The transverse-field Ising model on a 9-site fragment of the triangular lattice, at Γ = 1

With Pauli matrices on 9 sites, H = C − Γ Σ Xᵢ and C = Σ J ZᵢZⱼ over 12 bonds:
J = 1 on 1–2, 1–3, 2–3, 2–4, 3–4, 3–5, 5–6, 6–7, 6–8, 6–9, 7–9, 8–9
Bound the lowest energy E₀.

Bounds are rounded outwards (lower ones down, upper ones up), and the values g(b) are rounded down before they are summed. Errors come from the printed bounds.

C is least, −8, in 2 configurations, such as {1,4,5,7,8} down, which frustrates 2–3, 6–9. So −8 − 9×1 = −17 ≤ E₀ ≤ −9, the energy with every X = 1. Give each site half of its bonds' energy, of size at most ½Σ|J|. Xᵢ anticommutes with that, so E₀ ≥ −5×√(1² + 1²) − 2×√(1² + 1.5²) − 2×√(1² + 2²) ≥ −15.149. That ignores frustration. Sharing out only 0.65C, and bounding the rest by C's minimum, E₀ ≥ −0.35×8 − 5×√(1² + 0.65²) − 2×√(1² + 0.975²) − 2×√(1² + 1.3²) ≥ −14.837.

No off-diagonal element is positive, so E₀ ≥ min Hψ/ψ over configurations, for any ψ > 0 (Barta). Take ψ = r^(C/2) with r = 0.696. If flipping site i raises C by 2bᵢ, then Hψ/ψ = Σ g(bᵢ) with g(b) = −b/2 − 0.696ᵇ, which is at least −2.235 at b = 4, −1.838 at 3, −1.485 at 2, −1.196 at 1, −1 at 0, −0.937 at −1, −1.065 at −2, −1.467 at −3, −2.262 at −4. The worst configuration at each value of C:
C | configurations | down spins of the worst | Hψ/ψ
−8 | 2 | {1,4,5,7,8} | 7g(2) + 2g(1) ≥ −12.787
−6 | 20 | {2,3,6} | g(4) + 4g(2) + g(1) + 2g(0) + g(−1) ≥ −12.308
−4 | 74 | {3,6} | 2g(4) + g(2) + 4g(0) + 2g(−1) ≥ −11.829
−2 | 128 | {2,3,7} | 4g(2) + g(1) + g(0) + g(−1) + 2g(−2) ≥ −11.203
0 | 116 | {1,4,5} | 4g(2) + g(1) + 3g(−2) + g(−3) ≥ −11.798
2 | 72 | {2,3} | 3g(2) + g(1) + g(0) + 2g(−2) + g(−3) + g(−4) ≥ −12.51
4 | 52 | {1,4} | 2g(2) + g(1) + g(0) + 3g(−2) + g(−3) + g(−4) ≥ −12.09
6 | 32 | {2} | g(3) + 2g(0) + 4g(−2) + g(−3) + g(−4) ≥ −11.827
8 | 10 | {1} | g(2) + g(−1) + 5g(−2) + g(−3) + g(−4) ≥ −11.476
10 | 4 | {1,2,3,4} | g(0) + 5g(−2) + 2g(−3) + g(−4) ≥ −11.521
12 | 2 | {} | 5g(−2) + 2g(−3) + 2g(−4) ≥ −12.783
So Barta's bound is E₀ ≥ −12.787.

The eigenvector certifies −11.28748 ≤ E₀ ≤ −11.28747. It has mean X ≈ 0.77, and weight ≈ 0.15 on the 2 minima of C. Optimized Barta and Rayleigh bounds, with sizes counted after symmetry, and errors from that upper end relative to the 2.28747 that it gains below −9:
  log ψ ∝ C (1 parameter): −12.783 (65%) and −11.133 (6.8%)
  a weight per bond (4 parameters): −12.228 (41%) and −11.193 (4.1%)
  + ZᵢZⱼ at distance 2 (8 parameters): −11.559 (12%) and −11.275 (0.55%)
  + all ZᵢZⱼ (13 parameters): −11.452 (7.2%) and −11.2844 (0.13%)
  + any function of each bᵢ (16 parameters): −11.392 (4.6%) and −11.2850 (0.11%)
Minimizing ⟨H⟩ subject only to ⟨O†O⟩ ≥ 0 needs no enumeration. It gives −11.562 (12%; 43 moments) with O spanned by 1 and single Paulis, −11.562 (12%; 76 moments) with bond ZZ too and −11.2964 (0.39%; 370 moments, 0.1 s) with all bond strings.

The two simple lower bounds at other fields, each retuned, with wC shared out among the sites and the rest bounded by C's minimum:
Γ | w | anticommutation ≥ | r | Barta ≥ | E₀ ≤
0.25 | 0.15 | −9.72 | 0.471 | −8.63 | −8.17
3 | 1 | −29.74 | 0.86 | −28.70 | −27.87
10 | 1 | −90.87 | 0.9525 | −90.56 | −90.28